Two coupled potential curves

(a) A particle on the line with two internal states has H = −d²/dx² + [[V₁, C], [C, V₂]] (ħ²/2m = 1), with V₁ = x² + 2x, V₂ = 4x² − 4x + 1 and C = x/2. Enclose its lowest energy E₀.
(b) As in (a), with C = x.

Bounds are rounded outwards (lower ones down, upper ones up). Gaps and percentages come from the rounded numbers as printed.

(a) Each channel obeys −d²/dx² ≥ W′ − W² with a W of its own. So with Uᵢ = Vᵢ + Wᵢ′ − Wᵢ², H ≥ E if U₁ > E and (U₁ − E)(U₂ − E) ≥ C² everywhere.

Take W₁ = W₂ = 2x/3 + 1/2, and E = −1/2. Then
  U₁ − E = 5x²/9 + 4x/3 + 11/12 = (5/9)(x + 6/5)² + 7/60
  U₂ − E = 32x²/9 − 14x/3 + 23/12
  (U₁ − E)(U₂ − E) − C² = 160x⁴/81 + 58x³/27 − 58x²/27 − 31x/18 + 253/144 = (160/81)(x² + 87x/160 − 3/4)² + (4/837)(x − 93/8)² + 1121x²/4960
so E₀ ≥ −1/2 = −0.5.

Upper bound. Put exp(−a(x − bᵢ)²/2) in channel i, with overlap exp(−a(b₁ − b₂)²/4). For a = 1, b₁ = −1 and b₂ = −1, the channels' energies are 1/2 + 1/2 − 1 = 0 and 1/2 + 2 + 9 = 23/2, and their coupling is −1/2. So E₀ ≤ 23/4 − √((23/4)² + 1/4) = 23/4 − √533/4 < −0.0216.

So −0.5000 ≤ E₀ ≤ −0.0216, a gap of 48% of the height above the lower adiabatic curve's minimum (1.00). Numerically (uncertified) E₀ ≈ −0.02299. On the same scale the lower bound misses it by 48%, and the upper by 0.14%.

(b) Take W₁ = W₂ = x/2 + 1/2, and E = −2/3. Then
  U₁ − E = 3x²/4 + 3x/2 + 11/12 = (3/4)(x + 1)² + 1/6
  U₂ − E = 15x²/4 − 9x/2 + 23/12
  (U₁ − E)(U₂ − E) − C² = 45x⁴/16 + 9x³/4 − 23x²/8 − 5x/4 + 253/144 = (x + 1)²[(45/16)(x − 3/5)² + 1/20] + 25/36
so E₀ ≥ −2/3 > −0.667.

Take W₁ = 9x/10 + 9/10 and W₂ = 4x/5 − 3/10, and E = −1/4. Then
  U₁ − E = 19x²/100 + 19x/50 + 17/50 = (19/100)(x + 1)² + 3/20
  U₂ − E = 84x²/25 − 88x/25 + 49/25
  (U₁ − E)(U₂ − E) − C² = 399x⁴/625 + 76x³/125 − 2057x²/2500 − 113x/250 + 833/1250 = (x + 5/4)²[(399/625)(x − 65/84)² + 1831/105000] + (1/4)(x + 37/200)² + 533/16000
so E₀ ≥ −1/4 = −0.25.

For a = 1, b₁ = −1 and b₂ = −1, the channels' energies are 1/2 + 1/2 − 1 = 0 and 1/2 + 2 + 9 = 23/2, and their coupling is −1. So E₀ ≤ 23/4 − √((23/4)² + 1) = 23/4 − √545/4 < −0.086.

So −0.250 ≤ E₀ ≤ −0.086, a gap of 16% of the height above the lower adiabatic curve's minimum (1.01). Numerically (uncertified) E₀ ≈ −0.0923. On the same scale the lower bounds −0.667 and −0.250 miss it by 57% and 16%, and the upper by 0.62%.